Relaxation rate of a kinetically constrained spin chain

In equilibrium the sites of an infinite chain independently hold 0 or 1, with probabilities 1/2 and 1/2. Site i is redrawn at rate 1 in the surroundings 0·01, 0·10, 0·11, 1·11 (the dot is site i), and is frozen otherwise. Bound the generator's gap Δ.

All bounds are rounded outwards (lower ones down, upper ones up). The percentage width comes from the printed bounds, as does the percentage after “at least”, which is rounded down.

Minus the generator is H = Σhᵢ, where hᵢ = g(1 − average over site i), and the rate g depends on the context, which is written with a dot for that site. A site with 11 on its right is always mobile, so that string can spread to free any site, and only constants are invariant.

On 2 free sites (in parentheses) between fixed ones, the nonzero blocks of H are
0(00,01,11)01 (and 1 more with this spectrum): [[1,−1,0], [−1,2,−1], [0,−1,1]]/2, eigenvalues 0, 1/2, 3/2
0(00,01,10,11)10 (and 1 more with this spectrum): [[2,−1,−1,0], [−1,2,0,−1], [−1,0,1,0], [0,−1,0,1]]/2, characteristic polynomial x(x − 1)(2x² − 4x + 1), eigenvalues 0, (2 − √2)/2, 1, (2 + √2)/2
0(00,01,10,11)11: [[2,−1,−1,0], [−1,2,0,−1], [−1,0,2,−1], [0,−1,−1,2]]/2, eigenvalues 0, 1 (×2), 2
0(01,11)00 (and 1 more with this spectrum): [[1,−1], [−1,1]]/2, eigenvalues 0, 1

On 3 free sites, the slowest blocks of H are
0(000,001,010,011,100,101,110,111)10: [[2,−1,−1,0,0,0,0,0], [−1,3,0,−1,0,−1,0,0], [−1,0,2,0,0,0,−1,0], [0,−1,0,2,0,0,0,−1], [0,0,0,0,1,−1,0,0], [0,−1,0,0,−1,3,0,−1], [0,0,−1,0,0,0,1,0], [0,0,0,−1,0,−1,0,2]]/2, characteristic polynomial x(64x⁷ − 512x⁶ + 1632x⁵ − 2656x⁴ + 2340x³ − 1084x² + 233x − 16), eigenvalues 0, 0.122, 0.423, 0.673, 1.23, …
1(000,001,010,011,100,101,111)10: [[2,−1,−1,0,0,0,0], [−1,2,0,−1,0,0,0], [−1,0,1,0,0,0,0], [0,−1,0,2,0,0,−1], [0,0,0,0,1,−1,0], [0,0,0,0,−1,2,−1], [0,0,0,−1,0,−1,2]]/2, characteristic polynomial x(8x³ − 20x² + 12x − 1)(8x³ − 28x² + 28x − 7), eigenvalues 0, 0.0990, 0.377, 0.777, 1.22, …

Upper bounds. A test function Σₓe^(ikx)uₓ gives Δ ≤ f/S, its Dirichlet form over its variance, per site. Below, [w] is 1 where the string w occurs and 0 elsewhere. For u = [10] at k = π, f sums probability × rate × |change|² over one direction of each move that contributes: 0(1→0)01 1/16 × 1/2 × 1; 1(1→0)11 1/16 × 1/2 × 1. S is the Fourier sum of the covariances at all distances. The best few distinct bounds from each length of string, with k the best multiple of π/2 or π/3 for each u:
u | mean | covariance at distance 0, 1, … | k | S | f | Δ ≤
[0] | 1/2 | 1/4 | 0 | 1/4 | 1/8 | 1/2
[00] | 1/4 | 3/16, 1/16 | 0 | 5/16 | 3/16 | 3/5
[10] | 1/4 | 3/16, −1/16 | π | 5/16 | 1/16 | 1/5
[010] | 1/8 | 7/64, −1/64, 1/64 | π | 11/64 | 5/64 | 5/11
[100] | 1/8 | 7/64, −1/64, −1/64 | π/2 | 9/64 | 3/64 | 1/3
[0000] | 1/16 | 15/256, 7/256, 3/256, 1/256 | 0 | 37/256 | 7/128 | 14/37
[00000] | 1/32 | 31/1024, 15/1024, 7/1024, 3/1024, … | 0 | 83/1024 | 7/256 | 28/83
[000000] | 1/64 | 63/4096, 31/4096, 15/4096, 7/4096, … | 0 | 177/4096 | 7/512 | 56/177
Optimizing u on 2, 3, 7, 9 sites (2, 4, 64, 256 parameters, 0.5 s) gives Δ ≤ 0.191, 0.108, 0.0868, 0.0860 at k = π, π, 17π/24, 17π/24.

Lower bounds. Let εₘ be the least nonzero level of m consecutive terms with the worst fixed boundary. Terms more than 2 apart commute, so their products are ≥ 0, and ‖h‖ ≤ 1. Squaring the block and adding its translates, as Knabe did, then gives Δ ≥ (mεₘ − 2²)/(m − 2), which no length below makes positive. More flexibly, a semidefinite program makes Σᵢⱼhᵢhⱼ/(m − |i − j|) − γΣhᵢ/m + Y⊗1 − 1⊗Y ≥ 0 on the block, where Y acts on the excited states of m − 1 terms, within each class of strings that they connect. Over all translates Y cancels and only distant products are missing, so H² ≥ γH and Δ ≥ γ.
m | largest matrix | εₘ ≥ | that boundary | unknowns in Y | γ | seconds
3 | 8 | 0.0990 | 1…10 | 26 | fails (≈ −0.47) | 0.05
4 | 16 | 0.0384 | 1…10 | 138 | fails (≈ −0.15) | 0.08
5 | 32 | 0.0215 | 1…01 | 660 | 0.00527 | 0.4
6 | 64 | 0.0271 | 1…01 | 2884 | 0.0695 | 8
7 | 128 | 0.0384 | 1…00 | – | not run | 0.08
8 | 256 | 0.0384 | 1…00 | – | not run | 0.3

What mattered at m = 5. Each version of that inequality is limited by a worst block state (uncertified), whose products at distance 0, 1, … add up to about the best γ, in units of its energy. With Y = 0 it has 40, 9, 37, 12, 2% of its energy on successive terms, whereas Y forces equal shares.
version | % of its energy in the leading contexts | products by distance | γ
Y = 0 | 1·11: 71, 0·10: 13, 0·11: 10, 0·01: 6 | 1.000, −0.552, −0.837, 0.003, 0.0002 | none
no products beyond distance 2 | 1·11: 57, 0·01: 17, 0·11: 15, 0·10: 11 | 1.000, −0.515, −0.675 | none
full | 1·11: 29, 0·10: 28, 0·01: 27, 0·11: 16 | 1.0000, −0.6329, −0.4005, 0.0291, 0.0095 | 0.00527

So 0.0695 ≤ Δ ≤ 0.0860, a width of 19% of the upper bound. The level ε₈ ≤ 0.0385, with 24, 27, 30, 19, ≈0, ≈0, ≈0, ≈0% of its energy on successive terms, lies at least 44% below Δ: the ends put it inside the bulk gap.